Replacing an exponential by a rational function for an exponential well in five dimensions

(a) A particle in five dimensions has H = −∇² + V with V = r − 150e^(−r) (ħ²/2m = 1). E₀ is its lowest energy with angular momentum ℓ = 1. Enclose E₀ using only rational arithmetic for the lower bound.
(b) As in (a), with ℓ = 2.

Bounds are rounded outwards (lower ones down, upper ones up). Gaps and percentages come from the rounded numbers as printed.

(a) Writing ψ = rYf(r), with Y a spherical harmonic, makes f a radial function in 7 dimensions, with ∇²f = f″ + 6f′/r and weight r⁶.

For real W(r), integrating ‖f′ + Wf‖² by parts gives H = A†A + U, with A = d/dr + W and U = V + div W − W², where div W = W′ + 6W/r (it is enough to treat f that vanish near r = 0). As A†A ≥ 0, E₀ ≥ inf U, and a number lies under U if the difference can be written with no negative term. Cutting the series of e^r makes the well deeper, so V may be replaced by a rational function under it.

With V ≥ r − 150/(1 + r) and W = (8r + 1)/(r + 1),
  div W − W² = −2(32r³ − 16r² − 30r − 3)/(r(r + 1)²)
  r(r + 1)²(U + 203/3) = r⁴ + 17r³/3 + 55r²/3 − 67r/3 + 6 = (r − 1/2)²(r² + 20r/3 + 24) + 3r²/4 ≥ 0
so E₀ ≥ −203/3 > −67.7.

With V ≥ r − 150/(1 + r + r²/2) and W = 27r/(r² + 2r + 2),
  div W − W² = −54(11r² − 6r − 7)/(r² + 2r + 2)²
  (r² + 2r + 2)²(U + 56) = r⁵ + 60r⁴ + 232r³ − 438r² + 176r + 2 = (r − 3/4)²(r³ + 123r²/2 + 8704r/27 + 32/9) + 569r³/432 + 237r²/32 ≥ 0
so E₀ ≥ −56.

Upper bound. With the true V, f = e^(−ar) has ⟨H⟩ = a² + 7/(2a) − 150(2a/(2a + 1))⁷, least near a = 4.99. For a = 5, E₀ ≤ 25 + 7/10 − 150(10/11)⁷ < −51.2.

So −56.0 ≤ E₀ ≤ −51.2, a gap of 19% of the kinetic energy (25.0). Numerically (uncertified) E₀ ≈ −52.29. On the same scale the lower bounds −67.7 and −56.0 miss it by 62% and 15%, and the upper by 4.4%.

(b) Writing ψ = r²Yf(r), with Y a spherical harmonic, makes f a radial function in 9 dimensions, with ∇²f = f″ + 8f′/r and weight r⁸.

For real W(r), integrating ‖f′ + Wf‖² by parts gives H = A†A + U, with A = d/dr + W and U = V + div W − W², where div W = W′ + 8W/r (it is enough to treat f that vanish near r = 0).

With V ≥ r − 150/(1 + r) and W = 4,
  div W − W² = −16(r − 2)/r
  r(r + 1)(U + 59) = r³ + 44r² − 75r + 32 = (r − 1)²(r + 14) + 32(r − 3/4)² ≥ 0
so E₀ ≥ −59.

With V ≥ r − 150/(1 + r + r²/2) and W = 2(4r + 1)/(r + 1),
  div W − W² = −2(32r³ − 16r² − 41r − 8)/(r(r + 1)²)
  r(r + 1)²(r² + 2r + 2)(U + 87/2) = r⁶ − 33r⁵/2 + 85r⁴ + 57r³/2 − 93r² − 17r + 32 = (r − 3/4)²[r²(r − 15/2)² + 133r²/108 + 3280r/27 + 512/9] + 1925r⁴/432 + 725r³/432 ≥ 0
so E₀ ≥ −87/2 = −43.5.

With V ≥ r − 150/(1 + r + r²/2 + r³/6) and W = 5,
  div W − W² = −5(5r − 8)/r
  r(r³ + 3r² + 6r + 6)(U + 85/2) = r⁵ + 41r⁴/2 + 197r³/2 + 231r² − 555r + 240 = (r − 3/4)²(r³ + 22r² + 2095r/16 + 13025/32) + 8(r − 7/6)² + 431r/768 + 719/4608 ≥ 0
so E₀ ≥ −85/2 = −42.5.

Upper bound. With the true V, f = e^(−ar) has ⟨H⟩ = a² + 9/(2a) − 150(2a/(2a + 1))⁹, least near a = 5.14. For a = 5, E₀ ≤ 25 + 9/10 − 150(10/11)⁹ < −37.7.

So −42.5 ≤ E₀ ≤ −37.7, a gap of 18% of the kinetic energy (26.7). Numerically (uncertified) E₀ ≈ −38.44. On the same scale the lower bounds −59.0, −43.5 and −42.5 miss it by 77%, 19% and 15%, and the upper by 2.8%.